A donor in a parabolic dot and a magnetic field

The confinement has ω_x = 0.5, ω_y = 0.5 and ω_z = 0.5, and B = 1 lies along z. In effective atomic units and without spin, H = ½(p + A)² + 0.125x² + 0.125y² + 0.125z² − 1/r, with A = (−½y, ½x, 0). Enclose E, the lowest level with L_z = m = −3 and even parity under z → −z, in the 3D continuum.

Bounds, including intermediate ones, are rounded outwards (lower ones down, upper ones up). Gaps and percentages come from the printed numbers.

In this sector H = H₀ − 1/r with H₀ = ½p² + 0.25ρ² + 0.125z² − 1.5, where ρ² = x² + y². Its transverse frequency is 0.7071. Its spectrum in the sector starts at E₀ = 4·0.7071 + 0.5·0.5 − 1.5 ≈ 1.578.

Dropping the harmonic terms leaves the Coulomb level n = 4, so E ≥ −1/32 − 1.5. By the diamagnetic inequality, 0.32(p + A)² − 1/r ≥ −0.5/0.64. The rest of H is at least 1.0094, so E ≥ 0.2281. The tangent 0.25ρ² ≥ 2.0539 − 4.21875/ρ² turns |m| = 3 into 0.75 and n into 1.75, so dropping the well in z, E ≥ 0.3906. Giving 0.065p² to the attraction puts its level n = 4 at −0.03125/0.13. Then H₀ − 0.065p² starts at 3.0784·√0.87 − 1.5 ≥ 1.3713. Together, E ≥ 1.1309. From above, the trial function r³ e^(−λr) with nℓ = 4f has ⟨H⟩ = 0.5λ² − 0.25λ − 1.5 + 5.3125/λ², and λ = 1.9 gives E ≤ 1.3017.

To prove E ≥ ε, show that H − ε has no negative eigenvalue. For a share t of the kinetic energy, write H − ε = [t(p² + λ²)/2 − 1/r] + W. The bracket is diagonal in the Sturmians, which are Coulomb functions with the common exponent λ and ⟨1/r⟩ = 1. Its entries are tλn − 1, with n = radial nodes + ℓ + 1, so only the first few are negative. If W ≥ 0, then W ≥ WP(PWP)⁻¹PW for any projector P (Aronszajn), and with P on a few Sturmians that leaves a finite matrix. For one function φ, with w = ⟨s, Wφ⟩ on each Sturmian s, the determinant changes sign, so that one negative eigenvalue is lifted, if ⟨φ, Wφ⟩ + Σw²/(tλn − 1) < 0. Sturmians left out of a table have w = 0.

Take t = 0.1214, λ = 2 and ε = 1.1426. Then H₀ − 0.0607p² starts at 3.07843·√0.8786 − 1.5 ≥ 1.3855. That is at least ε + tλ²/2 = 1.3854, so W ≥ 0. For the single Sturmian φ with nℓ = 4f,
  Wφ = [7.0288/r − 4.6426 + 0.25ρ² + 0.125z²]φ.
The table has each operator's element between s and φ at λ = 1. By scaling, w is their sum with the weights −4.6426/2 = −2.3213, 0.25/2³ = 0.03125 and 0.125/2³ = 0.015625, plus 7.0288 for s = φ.
s (nℓ) | overlap | ρ² | z² | w | tλn − 1 | w²/(tλn − 1)
4f | 4 | 80 | 10 | 0.39985 | −0.0288 | −5.5514
5f | −√2 | −60√2 | −15√2/2 | 0.46544 | 0.214 | 1.0123
6f | 0 | 40 | 5 | 1.3281 | 0.4568 | 3.8613
6h | 0 | −8√5 | 8√5 | −0.27951 | 0.4568 | 0.17103
7f | 0 | −4√30/3 | −√30/6 | −0.24248 | 0.6996 | 0.084043
7h | 0 | 4√15/3 | −4√15/3 | 0.080687 | 0.6996 | 0.0093059
The last column and ⟨φ, Wφ⟩ = 0.39985 add up to −0.014 < 0. That lifts the bracket's only negative entry, so E ≥ 1.1426.

Now P takes all Sturmians with n ≤ N. The upper bound is Rayleigh–Ritz's in the same shells, with its own λ, and both are checked in interval arithmetic.
N | functions | λ | t | lower | upper | gap/binding | seconds, given λ
4 | 1 | 2.1 | 0.115 | 1.142 | 1.31 | 0.39 | 0.01
5 | 2 | 2.7 | 0.08335 | 1.1435 | 1.195 | 0.12 | 0.01
6 | 4 | 2.2 | 0.1084 | 1.1444 | 1.162 | 0.041 | 0.02
8 | 9 | 2.5 | 0.09222 | 1.14486 | 1.1464 | 0.0036 | 0.02
10 | 16 | 3 | 0.07144 | 1.144888 | 1.145015 | 2.9e-4 | 0.02
13 | 30 | 4 | 0.04536 | 1.144918 | 1.1449302 | 2.8e-5 | 0.03
17 | 56 | 4 | 0.045 | 1.144928353 | 1.144928441 | 2.0e-7 | 0.02
With E₀ ≈ 1.5784271247, the binding energy obeys 0.433498683 ≤ E₀ − E ≤ 0.433498772, and relative gaps use its lower end. The earlier lower bounds fall short of the best upper one by 617% (free atom), 211% (diamagnetic inequality), 174% (tangent), 3.2% (shared kinetic energy) and 0.54% (one-function projection). For a host like CdTe (mass 0.1, permittivity 10) the energy unit is 27.2 meV, so this level lies about 11.8 meV below E₀ at 23.5 T.

Keeping only the lowest angular momenta, at N = 13 and the same λ, with t searched afresh:
max ℓ | its weight in ψ at N = 17 (uncertified) | lower | upper
3 | 0.9903 | 1.1440 | 1.157
5 | 0.0095 | 1.144918 | 1.14518
7 | 1.1e-4 | 1.144918 | 1.1449341
9 | 1.1e-6 | 1.144918 | 1.1449302

The best Ritz function's moments (uncertified), with the first trial's in brackets, are ⟨1/r⟩ ≈ 0.443 (0.475), ⟨ρ²⟩ ≈ 5.29 (5.54) and ⟨z²⟩ ≈ 0.890 (0.693).

Other levels, bounded the same way:
sector | level | lower | upper | level − E ≥ | ≤
m = 0, even in z | 1 | −0.14279 | −0.14269 | −1.28772 | −1.28761
m = 0, odd in z | 1 | 0.84798 | 0.84799 | −0.29695 | −0.29693
m = −1, even in z | 1 | 0.51421 | 0.51422 | −0.63072 | −0.63070

Varying B:
B | E₀ | binding at least | at most
0.35 | 1.844 | 0.38297 | 0.38298
0.7 | 1.641 | 0.40706 | 0.40707
1 | 1.578 | 0.43349 | 0.43350
1.4 | 1.591 | 0.47099 | 0.47101